What an optimal T2′ certificate looks like

Example 1: Cu(CH₃)₃ with its Cu–C10 bond stretched to 3.85 Å (triplet), in the valence orbitals of 6-31G

Cu(CH₃)₃, trigonal planar at the metal, with its Cu–C10 bond stretched from 1.91 to 3.85 Å. Its nuclei are fixed at these points, in Å:
Cu −0.312 0 0
C2 −1.267 0 1.654
H3 −1.455 1.034 1.98
H4 −0.68 −0.517 2.428
H5 −2.23 −0.517 1.532
C6 −1.267 0 −1.654
H7 −1.455 1.034 −1.98
H8 −2.23 −0.517 −1.532
H9 −0.68 −0.517 −2.428
C10 3.538 0 0
H11 3.914 1.034 0
H12 3.914 −0.517 −0.895
H13 3.914 −0.517 0.895
We keep 32 electrons in 27 localized ROHF/6-31G valence orbitals of the triplet, freeze 24 core electrons and leave out everything beyond the span of the intrinsic atomic orbitals (built on a minimal ANO-RCC basis, with no 4p shell on Cu). Filled in Hartree–Fock: 1 = d(Cu), 2 = dxy(Cu), 3 = dyz(Cu), 4 = d′(Cu), 5 = σ(Cu–C2), 6 = σ(Cu–C6), 7 = σ(C2–H3), 8 = σ(C2–H4), 9 = σ(C2–H5), 10 = σ(C6–H7), 11 = σ(C6–H8), 12 = σ(C6–H9), 13 = σ(C10–H11), 14 = σ(C10–H12), 15 = σ(C10–H13). Half filled: 16 = dxz(Cu), 17 = sp(C10). Empty: 18 = σ*(C2–Cu–C6), 19 = σ*(C2–H3), 20 = σ*(C2–H4), 21 = σ*(C2–H5), 22 = σ*(C6–H7), 23 = σ*(C6–H8), 24 = σ*(C6–H9), 25 = σ*(C10–H11), 26 = σ*(C10–H12), 27 = σ*(C10–H13).

H is the Hamiltonian in these orbitals, defined by its integrals rounded to doubles, and E₀ is its lowest triplet energy, in this finite basis and not the continuum. Energies are in millihartree, measured from the Hartree–Fock energy, rounded to −1757.33559 hartree. Hartree–Fock means the solution that our iterations reach, which need not be the lowest. Bounds are proved, rounding errors included, and other numbers are only computed. The bounds are rounded outwards, and the windows between them come from the printed numbers. A solve can stop short of its optimum, usually by under 0.1 millihartree, so two solves of the same program can differ slightly.

A lower bound L comes from a semidefinite program that writes H − L as a sum of squares, plus terms that vanish at this electron number and spin. The P, Q and G conditions supply the squares O†O in which O is a sum of terms a_p a_q (P), of terms a†_p a†_q (Q), or of terms a†_p a_q and a constant (G). The T2′ condition supplies (C + u)†(C + u) + (C + v)(C + v)†, whose three-body parts cancel. Here C is a sum of cubic terms a†_p a_q a_r, and u and v are sums of single annihilators. We take the state with S_z = S, and use the terms of T2′ that change S_z by ½. The dual program minimizes the energy over one- and two-electron density matrices that give the vanishing terms a zero mean and no allowed square a negative one. No real state need have these relaxed density matrices. A square's mean is a quadratic form in its coefficients, so each condition says that this form's matrix has no negative eigenvalue. To write it, we normal-order the terms with respect to Hartree–Fock, and count distinct products of spin-orbital operators as orthonormal.

An upper bound comes from a trial state, for which we try two or more choices of orbitals and starting point, suggested by a rough solve with T2′, and keep the most promising. Apart from the bound, we compute the state's second-order perturbation correction, from a random sample of its terms if there are too many to sum. After the rough solve, each solve starts near the trial state's density matrices or from an earlier solution, so a relaxed value that hardly affects the lower bound can stay too close to the trial state's.

A selected-CI trial state of about 2 million determinants in localized orbitals gives E₀ ≤ −193.9, and second-order perturbation theory would lower its energy by 0.17. P, Q and G give E₀ ≥ −251.8, so the window between the bounds is 57.9 wide. Adding T2′ gives E₀ ≥ −195.1, a window of 1.2.

Where the energy is. The pair energy of two occupied orbitals is the mean of the terms of H that move an electron from each into the empty orbitals.
pair (a selection) | in the trial state | relaxed, with P, Q and G | relaxed, with T2′ too
5,5: σ(Cu–C2), σ(Cu–C2) | −3.6 | −6.1 | −3.6
5,8: σ(Cu–C2), σ(C2–H4) | −3.0 | −4.6 | −3.1
5,9: σ(Cu–C2), σ(C2–H5) | −2.6 | −4.3 | −2.6
6,10: σ(Cu–C6), σ(C6–H7) | −2.8 | −4.4 | −2.8
8,8: σ(C2–H4), σ(C2–H4) | −14.4 | −17.3 | −14.4
10,11: σ(C6–H7), σ(C6–H8) | −2.3 | −2.8 | −2.3
11,11: σ(C6–H8), σ(C6–H8) | −14.5 | −17.4 | −14.5
11,12: σ(C6–H8), σ(C6–H9) | −2.3 | −2.8 | −2.3
13,13: σ(C10–H11), σ(C10–H11) | −14.6 | −16.9 | −14.6
14,15: σ(C10–H12), σ(C10–H13) | −2.5 | −3.0 | −2.5

Where the slack is. The certificate isn't unique, since a conserved quantity such as N̂ times an annihilator can be moved between C and u and v. We move all of those out of C, which makes its coefficients traceless. A block's weight is the sum of its squared coefficients, its rank counts its orthogonal squares that weigh over 1 millihartree, and its slack is the mean of its squares in the trial state. The slacks add up to the window, apart from rounding. With T2′, the ranks can depend on how many squares our solver starts with, and need not be what the optimum requires. With P, Q and G alone:
block | rank | weight | slack
same-spin P | 15 | 1400 | 1.50
opposite-spin P | 32 | 2600 | 4.27
same-spin Q | 102 | 7600 | 2.24
opposite-spin Q | 143 | 13000 | 8.38
spin-conserving G | 183 | 26000 | 33.87
spin-flip G | 129 | 6300 | 7.53
With T2′:
block | rank | weight | slack
same-spin P | 0 | under 1 | 0.00
opposite-spin P | 12 | 660 | 0.02
same-spin Q | 34 | 2800 | 0.01
opposite-spin Q | 50 | 6400 | 0.05
spin-conserving G | 27 | 1600 | 0.14
spin-flip G | 33 | 500 | 0.01
T2′ | 57 | 25000 | 0.91

Dressed annihilators. The Hartree–Fock state is annihilated by a_s if s is empty and by a†_s if s is filled. So call a_s the leading term of s, in u if s is empty and in v if it is filled. Let Z be the Gram matrix of the T2′ squares' coefficients, and let W be its block on the leading terms. Column s of Z W⁻¹ defines a square τ_s with the coefficient 1 on the leading term of s and 0 on the other leading terms. Here W is nearly singular, so in forming the τ_s we don't count the leading terms of 1↓, 2↓, 3↓ and 4↓. With no repulsion, W could be f − μ on the empty orbitals and μ − f on the filled ones, for the Fock matrix f and a Fermi level μ. The table compares them. It then gives, in thousandths, the trial state's mean of the leading term's square alone (n_s or 1 − n_s, for one spin), its mean of τ_s, and the mean of τ_s at the relaxed density matrices of P, Q and G, where a negative value is a violation. We start the solver with each W_ss near |f_ss − μ|. We stop it once the bound has settled, so a W_ss that hardly affects the bound can still be well off its optimal value.
orbital | f_ss | W_ss | leading term alone | τ_s | τ_s, relaxed
1↑ d(Cu) | −713 | 118 | 2.0 | 0.05 | 0.6
1↓ d(Cu) | −690 | 19 | 2.0 | – | –
2↑ dxy(Cu) | −688 | 82 | 0.1 | 0.02 | 0.4
2↓ dxy(Cu) | −649 | 3 | 0.2 | – | –
3↑ dyz(Cu) | −684 | 110 | 0.2 | 0.04 | 0.4
3↓ dyz(Cu) | −644 | 11 | 0.3 | – | –
4↑ d′(Cu) | −663 | 116 | 4.0 | 0.05 | 1.0
4↓ d′(Cu) | −620 | 22 | 4.8 | – | –
5↑ σ(Cu–C2) | −457 | 241 | 7.3 | 0.12 | −5.3
5↓ σ(Cu–C2) | −429 | 117 | 14.5 | 0.79 | −21.2
6↑ σ(Cu–C6) | −457 | 241 | 7.3 | 0.12 | −5.3
6↓ σ(Cu–C6) | −429 | 117 | 14.5 | 0.79 | −21.1
7↑ σ(C2–H3) | −613 | 402 | 10.8 | 0.04 | −2.4
7↓ σ(C2–H3) | −612 | 280 | 10.9 | 0.07 | −3.1
8↑ σ(C2–H4) | −615 | 399 | 10.8 | 0.04 | −2.4
8↓ σ(C2–H4) | −612 | 285 | 11.2 | 0.09 | −4.0
9↑ σ(C2–H5) | −611 | 401 | 10.8 | 0.04 | −2.7
9↓ σ(C2–H5) | −610 | 279 | 10.8 | 0.07 | −3.6
10↑ σ(C6–H7) | −613 | 401 | 10.8 | 0.04 | −2.4
10↓ σ(C6–H7) | −612 | 281 | 10.9 | 0.07 | −3.0
11↑ σ(C6–H8) | −611 | 400 | 10.8 | 0.04 | −2.7
11↓ σ(C6–H8) | −610 | 279 | 10.8 | 0.07 | −3.6
12↑ σ(C6–H9) | −615 | 399 | 10.8 | 0.04 | −2.4
12↓ σ(C6–H9) | −612 | 285 | 11.2 | 0.09 | −4.0
13↑ σ(C10–H11) | −712 | 501 | 10.9 | 0.02 | −2.4
13↓ σ(C10–H11) | −674 | 354 | 12.5 | 0.04 | −3.7
14↑ σ(C10–H12) | −712 | 500 | 10.9 | 0.02 | −2.4
14↓ σ(C10–H12) | −674 | 354 | 12.5 | 0.04 | −3.8
15↑ σ(C10–H13) | −712 | 501 | 10.9 | 0.02 | −2.4
15↓ σ(C10–H13) | −674 | 354 | 12.5 | 0.04 | −3.8
16↑ dxz(Cu) | −690 | 61 | 1.1 | 0.13 | −1.1
16↓ dxz(Cu) | 298 | 95 | 16.6 | 0.78 | −11.5
17↑ sp(C10) | −459 | 254 | 4.5 | 0.06 | −1.5
17↓ sp(C10) | 115 | 49 | 5.4 | 0.25 | 1.7
18↑ σ*(C2–Cu–C6) | 222 | 86 | 19.0 | 0.34 | 4.6
18↓ σ*(C2–Cu–C6) | 236 | 211 | 17.4 | 0.19 | −13.0
19↑ σ*(C2–H3) | 670 | 449 | 11.3 | 0.06 | −4.4
19↓ σ*(C2–H3) | 671 | 571 | 11.3 | 0.04 | −4.8
20↑ σ*(C2–H4) | 669 | 444 | 11.5 | 0.06 | −4.6
20↓ σ*(C2–H4) | 670 | 570 | 11.4 | 0.04 | −4.5
21↑ σ*(C2–H5) | 672 | 452 | 11.2 | 0.06 | −4.2
21↓ σ*(C2–H5) | 673 | 571 | 11.1 | 0.04 | −4.3
22↑ σ*(C6–H7) | 670 | 449 | 11.3 | 0.06 | −4.4
22↓ σ*(C6–H7) | 671 | 571 | 11.3 | 0.04 | −4.8
23↑ σ*(C6–H8) | 672 | 452 | 11.2 | 0.06 | −4.2
23↓ σ*(C6–H8) | 673 | 571 | 11.1 | 0.04 | −4.3
24↑ σ*(C6–H9) | 669 | 444 | 11.5 | 0.06 | −4.6
24↓ σ*(C6–H9) | 670 | 570 | 11.4 | 0.04 | −4.5
25↑ σ*(C10–H11) | 580 | 396 | 12.4 | 0.03 | −3.8
25↓ σ*(C10–H11) | 609 | 502 | 10.9 | 0.02 | −2.3
26↑ σ*(C10–H12) | 580 | 396 | 12.3 | 0.03 | −3.8
26↓ σ*(C10–H12) | 610 | 502 | 10.9 | 0.02 | −2.3
27↑ σ*(C10–H13) | 580 | 396 | 12.3 | 0.03 | −3.8
27↓ σ*(C10–H13) | 610 | 502 | 10.9 | 0.02 | −2.3

Off the diagonal, for spin up:
orbitals (a selection) | f_st | W_st
14,15 (occupied) | −128 | 109
6,16 (occupied) | −115 | 24
10,12 (occupied) | −109 | 99
7,9 (occupied) | −108 | 98
18,21 (empty) | −49 | −43
18,19 (empty) | −39 | −33
18,20 (empty) | −26 | −21
18,25 (empty) | −16 | −13

Double excitations. If the state has the amplitude t on the excitation i↑ j↓ → a↑ b↓, then to first order τ_a needs the term −t a†_b↓ a_j↓ a_i↑ and τ_i the term t a†_j↓ a_b↓ a_a↑, in order to vanish on it. First-order perturbation theory with the diagonal of f gives t = −(ai|bj)/Δ, where Δ = f_aa + f_bb − f_ii − f_jj. The trial state's counterpart is ⟨a†_a↑ a†_b↓ a_j↓ a_i↑⟩.
i,j → a,b (a selection) | (ai|bj) | Δ | first-order t | trial state | coefficient in τ_a | in τ_i
1,5 → 18,16: d(Cu), σ(Cu–C2) → σ*(C2–Cu–C6), dxz(Cu) | 8 | 1662 | −0.005 | −0.027 | 0.022 | −0.019
4,6 → 18,16: d′(Cu), σ(Cu–C6) → σ*(C2–Cu–C6), dxz(Cu) | −13 | 1612 | 0.008 | 0.039 | −0.038 | 0.028
5,5 → 18,18: σ(Cu–C2), σ(Cu–C2) → σ*(C2–Cu–C6), σ*(C2–Cu–C6) | 53 | 1344 | −0.039 | −0.050 | 0.040 | −0.057
5,8 → 18,20: σ(Cu–C2), σ(C2–H4) → σ*(C2–Cu–C6), σ*(C2–H4) | 36 | 1961 | −0.018 | −0.022 | 0.018 | −0.025
6,6 → 18,16: σ(Cu–C6), σ(Cu–C6) → σ*(C2–Cu–C6), dxz(Cu) | −19 | 1406 | 0.014 | 0.022 | −0.006 | 0.016
6,10 → 18,22: σ(Cu–C6), σ(C6–H7) → σ*(C2–Cu–C6), σ*(C6–H7) | 35 | 1962 | −0.018 | −0.021 | 0.017 | −0.024
6,11 → 18,23: σ(Cu–C6), σ(C6–H8) → σ*(C2–Cu–C6), σ*(C6–H8) | 34 | 1962 | −0.017 | −0.020 | 0.016 | −0.023
7,5 → 19,18: σ(C2–H3), σ(Cu–C2) → σ*(C2–H3), σ*(C2–Cu–C6) | 35 | 1948 | −0.018 | −0.021 | 0.017 | −0.021
8,5 → 20,18: σ(C2–H4), σ(Cu–C2) → σ*(C2–H4), σ*(C2–Cu–C6) | 36 | 1949 | −0.018 | −0.022 | 0.018 | −0.022
9,5 → 21,18: σ(C2–H5), σ(Cu–C2) → σ*(C2–H5), σ*(C2–Cu–C6) | 34 | 1948 | −0.017 | −0.020 | 0.016 | −0.020
10,10 → 22,22: σ(C6–H7), σ(C6–H7) → σ*(C6–H7), σ*(C6–H7) | 155 | 2566 | −0.060 | −0.091 | 0.074 | −0.087
13,13 → 25,17: σ(C10–H11), σ(C10–H11) → σ*(C10–H11), sp(C10) | 23 | 2081 | −0.011 | −0.019 | 0.016 | −0.018
13,13 → 25,25: σ(C10–H11), σ(C10–H11) → σ*(C10–H11), σ*(C10–H11) | 155 | 2575 | −0.060 | −0.091 | 0.083 | −0.076
17,13 → 25,17: sp(C10), σ(C10–H11) → σ*(C10–H11), sp(C10) | 19 | 1828 | −0.010 | −0.031 | 0.024 | −0.024

Other terms. These are the largest coefficients of a†_p↓ a_q↓ a_r↑ in some of the τ_s for spin up. Before each we give the integral (sr|pq), to which its product with a†_s contributes.

τ_18, led by σ*(C2–Cu–C6):
p,q,r | (sr|pq) | coefficient
4,4,4: d′(Cu), d′(Cu), d′(Cu) | −94 | −0.25
1,1,4: d(Cu), d(Cu), d′(Cu) | −84 | −0.21
16,16,4: dxz(Cu), dxz(Cu), d′(Cu) | −81 | −0.20
3,3,4: dyz(Cu), dyz(Cu), d′(Cu) | −91 | −0.20
14,14,18: σ(C10–H12), σ(C10–H12), σ*(C2–Cu–C6) | 132 | −0.19
15,15,18: σ(C10–H13), σ(C10–H13), σ*(C2–Cu–C6) | 132 | −0.19
13,13,18: σ(C10–H11), σ(C10–H11), σ*(C2–Cu–C6) | 132 | −0.19
5,5,18: σ(Cu–C2), σ(Cu–C2), σ*(C2–Cu–C6) | 313 | 0.18

τ_19, led by σ*(C2–H3):
p,q,r | (sr|pq) | coefficient
7,7,19: σ(C2–H3), σ(C2–H3), σ*(C2–H3) | 624 | 0.18
19,19,19: σ*(C2–H3), σ*(C2–H3), σ*(C2–H3) | 634 | 0.11
7,19,7: σ(C2–H3), σ*(C2–H3), σ(C2–H3) | 155 | 0.09
19,7,7: σ*(C2–H3), σ(C2–H3), σ(C2–H3) | 155 | 0.07
19,7,19: σ*(C2–H3), σ(C2–H3), σ*(C2–H3) | −15 | −0.07
7,7,7: σ(C2–H3), σ(C2–H3), σ(C2–H3) | −10 | −0.06
8,8,7: σ(C2–H4), σ(C2–H4), σ(C2–H3) | 91 | 0.05
9,9,7: σ(C2–H5), σ(C2–H5), σ(C2–H3) | 91 | 0.05

τ_23, led by σ*(C6–H8):
p,q,r | (sr|pq) | coefficient
11,11,23: σ(C6–H8), σ(C6–H8), σ*(C6–H8) | 624 | 0.18
23,23,23: σ*(C6–H8), σ*(C6–H8), σ*(C6–H8) | 636 | 0.11
11,23,11: σ(C6–H8), σ*(C6–H8), σ(C6–H8) | 155 | 0.08
23,11,11: σ*(C6–H8), σ(C6–H8), σ(C6–H8) | 155 | 0.07
23,11,23: σ*(C6–H8), σ(C6–H8), σ*(C6–H8) | −17 | −0.07
11,11,11: σ(C6–H8), σ(C6–H8), σ(C6–H8) | −8 | −0.06
6,6,11: σ(Cu–C6), σ(Cu–C6), σ(C6–H8) | 90 | 0.05
12,12,11: σ(C6–H9), σ(C6–H9), σ(C6–H8) | 91 | 0.05

τ_24, led by σ*(C6–H9):
p,q,r | (sr|pq) | coefficient
12,12,24: σ(C6–H9), σ(C6–H9), σ*(C6–H9) | 623 | 0.17
24,24,24: σ*(C6–H9), σ*(C6–H9), σ*(C6–H9) | 633 | 0.10
12,24,12: σ(C6–H9), σ*(C6–H9), σ(C6–H9) | 155 | 0.09
24,12,12: σ*(C6–H9), σ(C6–H9), σ(C6–H9) | 155 | 0.07
24,12,24: σ*(C6–H9), σ(C6–H9), σ*(C6–H9) | −13 | −0.07
12,12,12: σ(C6–H9), σ(C6–H9), σ(C6–H9) | −10 | −0.05
10,10,12: σ(C6–H7), σ(C6–H7), σ(C6–H9) | 92 | 0.05
11,11,12: σ(C6–H8), σ(C6–H8), σ(C6–H9) | 92 | 0.05

How the squares rebuild H. The term a†_s↑ a†_p↓ a_q↓ a_r↑ has the coefficient (sr|pq) in H. The T2′ squares supply it through products of a cubic term with a single operator from u or v, which can carry any of the four indices, and through products of two cubic terms. Up to rounding, the parts in each row add up to the integral.
integral (a selection) | value | single s | single r | single p | single q | two cubic terms | P | Q and G
(1,3|1,3) | 45 | 0 | 0 | 0 | 0 | 0 | 0 | 44
(1,4|1,4) | 46 | 2 | 2 | 2 | 1 | −1 | 0 | 40
(3,16|3,16) | 39 | 0 | 0 | 0 | 1 | 1 | 0 | 39
(4,16|4,16) | 43 | −1 | 0 | 1 | 2 | −1 | 0 | 41
(7,19|7,19) | 155 | 33 | 33 | 21 | 45 | −14 | 6 | 32
(13,17|13,25) | 23 | 5 | 3 | 7 | 7 | −4 | 0 | 4
(13,25|13,25) | 155 | 37 | 33 | 29 | 39 | −16 | 9 | 24
(14,26|17,26) | −20 | −6 | −4 | 0 | −9 | 2 | −1 | −1
(17,25|17,25) | 29 | 2 | 11 | 0 | 9 | 1 | 6 | 1
(22,24|22,24) | 21 | −6 | −5 | −5 | −5 | −3 | 44 | 1
(23,24|23,24) | 21 | −6 | −5 | −5 | −5 | −3 | 44 | 1

Example 2: CH₃NH···F···SiH₃ with F 1.69 Å from N and 2.09 Å from Si (doublet), in the valence orbitals of 6-31G

The definitions and methods carry over from above, with every symbol now referring to this example.

The reacting complex CH₃NH···F···SiH₃, with F 1.69 Å from N and 2.09 Å from Si, in a straight line. Its nuclei are fixed at these points, in Å:
F 0.047 0.302 −0.029
N 0.079 0.527 −1.704
C −0.036 −0.751 −2.384
H4 −0.703 1.126 −1.948
H5 −0.955 −1.309 −2.151
H6 0.819 −1.369 −2.11
H7 −0.004 −0.577 −3.459
Si 0.007 0.025 2.042
H9 0.124 1.319 2.709
H10 −1.253 −0.608 2.424
H11 1.121 −0.831 2.44
We keep 27 electrons in 23 localized ROHF/6-31G valence orbitals of the doublet, freeze 16 core electrons and leave out everything beyond the span of the intrinsic atomic orbitals (built on a minimal ANO-RCC basis). Filled in Hartree–Fock: 1 = s(F), 2 = p(F), 3 = p′(F), 4 = σ(F–Si), 5 = sp(N), 6 = σ(N–C), 7 = σ(N–H4), 8 = σ(C–H5), 9 = σ(C–H6), 10 = σ(C–H7), 11 = σ(Si–H9), 12 = σ(Si–H10), 13 = σ(Si–H11). Half filled: 14 = p(N). Empty: 15 = σ*(F–Si), 16 = σ*(N–C), 17 = σ*(N–H4), 18 = σ*(C–H5), 19 = σ*(C–H6), 20 = σ*(C–H7), 21 = σ*(Si–H9), 22 = σ*(Si–H10), 23 = σ*(Si–H11).

H is the Hamiltonian in these orbitals, defined by its integrals rounded to doubles, and E₀ is its lowest doublet energy, in this finite basis and not the continuum. Energies are in millihartree, measured from the Hartree–Fock energy, rounded to −484.46961 hartree.

A selected-CI trial state of about 500,000 determinants in localized orbitals gives E₀ ≤ −207.1, and second-order perturbation theory would lower its energy by 0.88. P, Q and G give E₀ ≥ −280.9, so the window between the bounds is 73.8 wide. Adding T2′ gives E₀ ≥ −209.8, a window of 2.7.

Where the energy is.
pair (a selection) | in the trial state | relaxed, with P, Q and G | relaxed, with T2′ too
4,4: σ(F–Si), σ(F–Si) | −16.6 | −17.3 | −16.6
6,6: σ(N–C), σ(N–C) | −14.6 | −18.2 | −14.8
6,7: σ(N–C), σ(N–H4) | −4.8 | −5.9 | −4.9
7,7: σ(N–H4), σ(N–H4) | −15.6 | −18.6 | −15.7
9,9: σ(C–H6), σ(C–H6) | −15.1 | −18.9 | −15.2
10,10: σ(C–H7), σ(C–H7) | −14.0 | −17.8 | −14.1
11,11: σ(Si–H9), σ(Si–H9) | −13.2 | −16.5 | −13.3
12,12: σ(Si–H10), σ(Si–H10) | −13.1 | −16.4 | −13.2

Where the slack is. With P, Q and G alone:
block | rank | weight | slack
same-spin P | 16 | 1200 | 1.99
opposite-spin P | 36 | 2200 | 5.07
same-spin Q | 80 | 6900 | 3.53
opposite-spin Q | 121 | 12000 | 10.71
spin-conserving G | 179 | 21000 | 43.75
spin-flip G | 124 | 5300 | 8.67
With T2′:
block | rank | weight | slack
same-spin P | 0 | under 1 | 0.00
opposite-spin P | 11 | 620 | 0.05
same-spin Q | 21 | 2800 | 0.01
opposite-spin Q | 35 | 7300 | 0.11
spin-conserving G | 18 | 1500 | 0.28
spin-flip G | 12 | 150 | 0.00
T2′ | 48 | 21000 | 2.16

Dressed annihilators. Here W is nearly singular, so in forming the τ_s we don't count the leading term of 5↓.
orbital | f_ss | W_ss | leading term alone | τ_s | τ_s, relaxed
1↑ s(F) | −1471 | 910 | 0.8 | 0.03 | 0.0
1↓ s(F) | −1446 | 904 | 1.6 | 0.03 | 0.0
2↑ p(F) | −583 | 220 | 0.9 | 0.05 | 0.2
2↓ p(F) | −577 | 166 | 1.0 | 0.07 | 1.0
3↑ p′(F) | −582 | 213 | 1.0 | 0.06 | 0.2
3↓ p′(F) | −576 | 160 | 1.2 | 0.08 | 0.7
4↑ σ(F–Si) | −654 | 330 | 32.8 | 0.33 | −4.6
4↓ σ(F–Si) | −607 | 263 | 44.3 | 0.36 | −10.7
5↑ sp(N) | −518 | 187 | 5.3 | 0.37 | −2.3
5↓ sp(N) | −461 | 108 | 8.5 | – | –
6↑ σ(N–C) | −808 | 480 | 13.1 | 0.21 | −5.9
6↓ σ(N–C) | −769 | 405 | 14.4 | 0.20 | −7.8
7↑ σ(N–H4) | −803 | 492 | 11.6 | 0.11 | −3.1
7↓ σ(N–H4) | −760 | 417 | 12.8 | 0.14 | −5.5
8↑ σ(C–H5) | −645 | 357 | 11.2 | 0.12 | −4.0
8↓ σ(C–H5) | −641 | 327 | 12.0 | 0.16 | −5.8
9↑ σ(C–H6) | −638 | 353 | 11.4 | 0.12 | −4.2
9↓ σ(C–H6) | −637 | 319 | 11.4 | 0.13 | −4.6
10↑ σ(C–H7) | −666 | 381 | 10.9 | 0.12 | −4.6
10↓ σ(C–H7) | −651 | 348 | 12.7 | 0.20 | −7.3
11↑ σ(Si–H9) | −599 | 314 | 12.1 | 0.10 | −4.6
11↓ σ(Si–H9) | −595 | 259 | 12.8 | 0.13 | −6.4
12↑ σ(Si–H10) | −600 | 312 | 12.0 | 0.10 | −4.7
12↓ σ(Si–H10) | −596 | 259 | 12.6 | 0.13 | −6.4
13↑ σ(Si–H11) | −599 | 312 | 12.1 | 0.10 | −4.7
13↓ σ(Si–H11) | −595 | 258 | 12.8 | 0.13 | −6.4
14↑ p(N) | −323 | 34 | 57.6 | 3.27 | −49.4
14↓ p(N) | 234 | 80 | 31.6 | 1.62 | −7.6
15↑ σ*(F–Si) | 151 | 76 | 83.3 | 1.71 | −18.6
15↓ σ*(F–Si) | 209 | 157 | 25.8 | 0.54 | −10.0
16↑ σ*(N–C) | 615 | 405 | 15.8 | 0.23 | −11.1
16↓ σ*(N–C) | 642 | 478 | 14.5 | 0.19 | −8.6
17↑ σ*(N–H4) | 624 | 439 | 13.6 | 0.14 | −6.7
17↓ σ*(N–H4) | 652 | 503 | 12.6 | 0.11 | −4.9
18↑ σ*(C–H5) | 646 | 496 | 11.9 | 0.14 | −6.6
18↓ σ*(C–H5) | 652 | 541 | 11.6 | 0.11 | −5.4
19↑ σ*(C–H6) | 657 | 503 | 11.4 | 0.11 | −5.0
19↓ σ*(C–H6) | 658 | 545 | 11.4 | 0.10 | −4.7
20↑ σ*(C–H7) | 650 | 492 | 11.5 | 0.13 | −5.5
20↓ σ*(C–H7) | 661 | 539 | 10.8 | 0.10 | −3.9
21↑ σ*(Si–H9) | 377 | 298 | 15.0 | 0.18 | −7.5
21↓ σ*(Si–H9) | 383 | 342 | 13.2 | 0.13 | −6.4
22↑ σ*(Si–H10) | 375 | 297 | 15.2 | 0.19 | −7.6
22↓ σ*(Si–H10) | 381 | 341 | 13.4 | 0.13 | −7.1
23↑ σ*(Si–H11) | 377 | 297 | 14.9 | 0.18 | −7.4
23↓ σ*(Si–H11) | 383 | 342 | 13.2 | 0.13 | −6.3

Off the diagonal, for spin up:
orbitals (a selection) | f_st | W_st
6,7 (occupied) | −187 | 160
5,7 (occupied) | −176 | 159
5,6 (occupied) | −170 | 147
1,4 (occupied) | −121 | 93
16,17 (empty) | −50 | −39
15,22 (empty) | 39 | 37
17,20 (empty) | −38 | −34
15,21 (empty) | 37 | 34

Double excitations.
i,j → a,b (a selection) | (ai|bj) | Δ | first-order t | trial state | coefficient in τ_a | in τ_i
4,4 → 15,15: σ(F–Si), σ(F–Si) → σ*(F–Si), σ*(F–Si) | 120 | 1621 | −0.074 | −0.113 | 0.135 | −0.122
6,6 → 16,16: σ(N–C), σ(N–C) → σ*(N–C), σ*(N–C) | 168 | 2834 | −0.059 | −0.084 | 0.077 | −0.086
6,7 → 16,17: σ(N–C), σ(N–H4) → σ*(N–C), σ*(N–H4) | 59 | 2835 | −0.021 | −0.023 | 0.021 | −0.025
7,7 → 17,17: σ(N–H4), σ(N–H4) → σ*(N–H4), σ*(N–H4) | 171 | 2839 | −0.060 | −0.089 | 0.084 | −0.083
8,8 → 18,18: σ(C–H5), σ(C–H5) → σ*(C–H5), σ*(C–H5) | 156 | 2584 | −0.060 | −0.090 | 0.076 | −0.082
9,9 → 19,19: σ(C–H6), σ(C–H6) → σ*(C–H6), σ*(C–H6) | 158 | 2590 | −0.061 | −0.091 | 0.077 | −0.079
10,10 → 20,20: σ(C–H7), σ(C–H7) → σ*(C–H7), σ*(C–H7) | 154 | 2628 | −0.059 | −0.087 | 0.077 | −0.072
11,11 → 21,21: σ(Si–H9), σ(Si–H9) → σ*(Si–H9), σ*(Si–H9) | 125 | 1954 | −0.064 | −0.099 | 0.086 | −0.087
12,12 → 22,22: σ(Si–H10), σ(Si–H10) → σ*(Si–H10), σ*(Si–H10) | 124 | 1952 | −0.064 | −0.099 | 0.086 | −0.088
14,4 → 15,14: p(N), σ(F–Si) → σ*(F–Si), p(N) | −40 | 1315 | 0.030 | 0.120 | −0.062 | 0.086
14,4 → 15,15: p(N), σ(F–Si) → σ*(F–Si), σ*(F–Si) | −28 | 1290 | 0.022 | 0.041 | −0.086 | 0.142
14,5 → 15,15: p(N), sp(N) → σ*(F–Si), σ*(F–Si) | −18 | 1144 | 0.016 | 0.028 | −0.039 | 0.020
14,6 → 15,16: p(N), σ(N–C) → σ*(F–Si), σ*(N–C) | −38 | 1885 | 0.020 | 0.027 | −0.033 | 0.037
14,6 → 16,14: p(N), σ(N–C) → σ*(N–C), p(N) | 23 | 1941 | −0.012 | −0.026 | 0.027 | −0.023
14,7 → 15,17: p(N), σ(N–H4) → σ*(F–Si), σ*(N–H4) | −38 | 1886 | 0.020 | 0.024 | −0.030 | 0.034
14,7 → 17,14: p(N), σ(N–H4) → σ*(N–H4), p(N) | 22 | 1941 | −0.011 | −0.025 | 0.025 | −0.023

Other terms.

τ_14, led by p(N):
p,q,r | (sr|pq) | coefficient
11,11,15: σ(Si–H9), σ(Si–H9), σ*(F–Si) | 51 | −1.20
13,13,15: σ(Si–H11), σ(Si–H11), σ*(F–Si) | 51 | −1.20
12,12,15: σ(Si–H10), σ(Si–H10), σ*(F–Si) | 51 | −1.19
21,21,15: σ*(Si–H9), σ*(Si–H9), σ*(F–Si) | 50 | −1.16
23,23,15: σ*(Si–H11), σ*(Si–H11), σ*(F–Si) | 50 | −1.15
22,22,15: σ*(Si–H10), σ*(Si–H10), σ*(F–Si) | 49 | −1.15
7,7,15: σ(N–H4), σ(N–H4), σ*(F–Si) | −109 | 0.74
6,6,15: σ(N–C), σ(N–C), σ*(F–Si) | −107 | 0.72

τ_15, led by σ*(F–Si):
p,q,r | (sr|pq) | coefficient
2,2,15: p(F), p(F), σ*(F–Si) | 421 | 0.49
3,3,15: p′(F), p′(F), σ*(F–Si) | 422 | 0.47
16,16,15: σ*(N–C), σ*(N–C), σ*(F–Si) | 195 | −0.47
17,17,15: σ*(N–H4), σ*(N–H4), σ*(F–Si) | 197 | −0.46
6,6,15: σ(N–C), σ(N–C), σ*(F–Si) | 201 | −0.46
7,7,15: σ(N–H4), σ(N–H4), σ*(F–Si) | 204 | −0.46
4,15,4: σ(F–Si), σ*(F–Si), σ(F–Si) | 120 | 0.46
11,11,15: σ(Si–H9), σ(Si–H9), σ*(F–Si) | 287 | 0.45

τ_21, led by σ*(Si–H9):
p,q,r | (sr|pq) | coefficient
11,11,21: σ(Si–H9), σ(Si–H9), σ*(Si–H9) | 498 | 0.15
11,21,11: σ(Si–H9), σ*(Si–H9), σ(Si–H9) | 125 | 0.13
21,11,21: σ*(Si–H9), σ(Si–H9), σ*(Si–H9) | −76 | −0.11
21,21,21: σ*(Si–H9), σ*(Si–H9), σ*(Si–H9) | 476 | 0.10
11,11,14: σ(Si–H9), σ(Si–H9), p(N) | −26 | −0.09
21,11,11: σ*(Si–H9), σ(Si–H9), σ(Si–H9) | 125 | 0.09
21,21,14: σ*(Si–H9), σ*(Si–H9), p(N) | −22 | −0.09
3,3,15: p′(F), p′(F), σ*(F–Si) | −44 | −0.09

τ_22, led by σ*(Si–H10):
p,q,r | (sr|pq) | coefficient
12,12,22: σ(Si–H10), σ(Si–H10), σ*(Si–H10) | 497 | 0.15
12,22,12: σ(Si–H10), σ*(Si–H10), σ(Si–H10) | 124 | 0.13
22,12,22: σ*(Si–H10), σ(Si–H10), σ*(Si–H10) | −75 | −0.11
22,22,22: σ*(Si–H10), σ*(Si–H10), σ*(Si–H10) | 474 | 0.11
12,12,14: σ(Si–H10), σ(Si–H10), p(N) | −26 | −0.09
22,12,12: σ*(Si–H10), σ(Si–H10), σ(Si–H10) | 124 | 0.09
22,22,14: σ*(Si–H10), σ*(Si–H10), p(N) | −22 | −0.09
2,2,15: p(F), p(F), σ*(F–Si) | −47 | −0.09

How the squares rebuild H.
integral (a selection) | value | single s | single r | single p | single q | two cubic terms | P | Q and G
(1,3|1,3) | 170 | −2 | 1 | 5 | 1 | −4 | 0 | 171
(1,4|1,4) | 130 | 58 | 0 | 112 | 0 | 2 | 0 | −42
(1,4|1,15) | 68 | 24 | 0 | 33 | 3 | 2 | 0 | 5
(4,14|15,14) | −40 | −10 | 2 | −9 | 0 | −23 | 0 | −1
(5,14|5,14) | 57 | 11 | 0 | 6 | 6 | −1 | 0 | 35
(6,16|6,16) | 168 | 36 | 32 | 31 | 36 | −6 | 3 | 36
(6,16|14,15) | −38 | −11 | −9 | 0 | −6 | −4 | 0 | −8
(7,17|7,17) | 171 | 36 | 37 | 34 | 39 | −7 | 5 | 28
(14,15|14,15) | 58 | 3 | 12 | −4 | 20 | 18 | 0 | 8